A Schur complement for the quantum dimer model on a graph of eight sites and 14 bonds

The bonds ⟨ij⟩ are 1–2, 1–3, 1–4, 2–4, 2–5, 2–6, 3–6, 3–7, 3–8, 4–5, 4–7, 5–8, 6–8, 7–8. The states are the coverings of all sites by disjoint bonds. Each way of re-pairing two dimers has amplitude −t, and adds v to the energy of the covering that allows it. Enclose the lowest eigenvalue E₀ for
  (a) t = 2; v = 1
  (b) t = 3; v = 1
  (c) t = 2; v = 5
  (d) t = 3; v = −2

Bounds, including intermediate ones, are rounded outwards (lower ones down, upper ones up). Percentages come from the rounded numbers as printed.

(a) No off-diagonal element is positive, so by Perron–Frobenius some ground state is nonnegative and has every symmetry. Up to the site permutations (1 6 5 7)(2 8 4 3) and (1 5)(3 8), the amplitudes (with their weights) are ψ₁ on [1–2 3–6 4–5 7–8] (2), ψ₂ on [1–2 3–6 4–7 5–8] (4), ψ₃ on [1–2 3–7 4–5 6–8] (2), ψ₄ on [1–3 2–6 4–7 5–8] (1). The weight w counts the configurations that share an amplitude. H is symmetric for the squared norm Σ wψ², and ⟨H⟩ = Σ wψ(Hψ)/Σ wψ². On the amplitudes, H acts as
  (Hψ)₁ = 4ψ₁ − 4ψ₂ − 4ψ₃
  (Hψ)₂ = −2ψ₁ + 2ψ₂ − 2ψ₄
  (Hψ)₃ = −4ψ₁ + 2ψ₃
  (Hψ)₄ = −8ψ₂ + 4ψ₄

Single out ψ₂, which has the lowest diagonal entry. Call its index a, and write Hₐₖ for the coefficient of ψₖ in (Hψ)ₐ. The block Q of the other amplitudes has no positive off-diagonal element. So for any positive vector u, it exceeds the diagonal matrix of the ratios dₖ = (Qu)ₖ/uₖ by a sum of squares. Eliminating those amplitudes then proves H ≥ E, if E is below every dₖ and Σₖ HₐₖHₖₐ/(dₖ − E) ≤ Hₐₐ − E. With u = (1, …, 1) the ratios are 0, −2, 4, and E = −2.98 passes:
  8/(0 + 2.98) + 16/(4 + 2.98) ≤ 4.9769 ≤ 2 + 2.98 = 4.98.

For an upper bound, ψ = (6, 5, 5, 6) has Hψ = (−16, −14, −14, −16) and ⟨H⟩ = (−192 − 280 − 140 − 96)/(72 + 100 + 50 + 36) = −118/43 ≤ −2.7441. Ignoring the degeneracy H₂₂ = H₃₃, second-order perturbation theory, Hₐₐ − Σₖ HₐₖHₖₐ/(Hₖₖ − Hₐₐ), gives 2 − 4 − 8 = −10, provably too low.

Hence −2.98 ≤ E₀ ≤ −2.7441, a gap of 5.0% of the trial energy's depth below the best unsymmetrized configuration (at 2). Numerically (uncertified) E₀ ≈ −2.7446, so the lower bound has over 99% of the slack.

(b) Now
  (Hψ)₁ = 4ψ₁ − 6ψ₂ − 6ψ₃
  (Hψ)₂ = −3ψ₁ + 2ψ₂ − 3ψ₄
  (Hψ)₃ = −6ψ₁ + 2ψ₃
  (Hψ)₄ = −12ψ₂ + 4ψ₄

Single out ψ₂. With u = (1, …, 1) the ratios are −2, −4, 4, and E = −6.05 passes:
  18/(−2 + 6.05) + 36/(4 + 6.05) ≤ 8.0266 ≤ 2 + 6.05 = 8.05.

With u = (5, 4, 5) the ratios are −4/5, −11/2, 4, and E = −5.56 passes:
  18/(−4/5 + 5.56) + 36/(4 + 5.56) ≤ 7.5473 ≤ 2 + 5.56 = 7.56.

For an upper bound, ψ = (5, 4, 4, 5) has Hψ = (−28, −22, −22, −28) and ⟨H⟩ = (−280 − 352 − 176 − 140)/(50 + 64 + 32 + 25) = −316/57 ≤ −5.5438. Ignoring the degeneracy H₂₂ = H₃₃, second-order perturbation theory gives 2 − 9 − 18 = −25, provably too low.

Hence −5.56 ≤ E₀ ≤ −5.5438, a gap of 0.21% of the trial energy's depth below the best unsymmetrized configuration (at 2). Numerically E₀ ≈ −5.5440, so the lower bound has 99% of the slack.

(c) Now
  (Hψ)₁ = 20ψ₁ − 4ψ₂ − 4ψ₃
  (Hψ)₂ = −2ψ₁ + 10ψ₂ − 2ψ₄
  (Hψ)₃ = −4ψ₁ + 10ψ₃
  (Hψ)₄ = −8ψ₂ + 20ψ₄

Single out ψ₂. With u = (7, 11, 7) the ratios are 96/7, 82/11, 20, and E = 7.44 passes:
  8/(96/7 − 7.44) + 16/(20 − 7.44) ≤ 2.5490 ≤ 10 − 7.44 = 2.56.

For an upper bound, ψ = (5, 8, 8, 5) has Hψ = (36, 60, 60, 36) and ⟨H⟩ = (360 + 1920 + 960 + 180)/(50 + 256 + 128 + 25) = 380/51 ≤ 7.4510. Ignoring the degeneracy H₂₂ = H₃₃, second-order perturbation theory gives 10 − 4/5 − 8/5 = 7.6, provably too high.

Hence 7.44 ≤ E₀ ≤ 7.4510, a gap of 0.43% of the trial energy's depth below the best unsymmetrized configuration (at 10). Numerically E₀ ≈ 7.4502, so the lower bound has 93% of the slack.

(d) Now
  (Hψ)₁ = −8ψ₁ − 6ψ₂ − 6ψ₃
  (Hψ)₂ = −3ψ₁ − 4ψ₂ − 3ψ₄
  (Hψ)₃ = −6ψ₁ − 4ψ₃
  (Hψ)₄ = −12ψ₂ − 8ψ₄

Single out ψ₁. With u = (5, 5, 9) the ratios are −47/5, −4, −44/3, and E = −14.74 passes:
  18/(−47/5 + 14.74) + 36/(−4 + 14.74) ≤ 6.7228 ≤ −8 + 14.74 = 6.74.

For an upper bound, ψ = (7, 4, 4, 7) has Hψ = (−104, −58, −58, −104) and ⟨H⟩ = (−1456 − 928 − 464 − 728)/(98 + 64 + 32 + 49) = −1192/81 ≤ −14.7160. Ignoring the degeneracy H₁₁ = H₄₄, second-order perturbation theory gives −8 − 9/2 − 9 = −21.5, provably too low.

Hence −14.74 ≤ E₀ ≤ −14.7160, a gap of 0.36% of the trial energy's depth below the best unsymmetrized configuration (at −8). Numerically E₀ ≈ −14.7178, so the lower bound has 93% of the slack.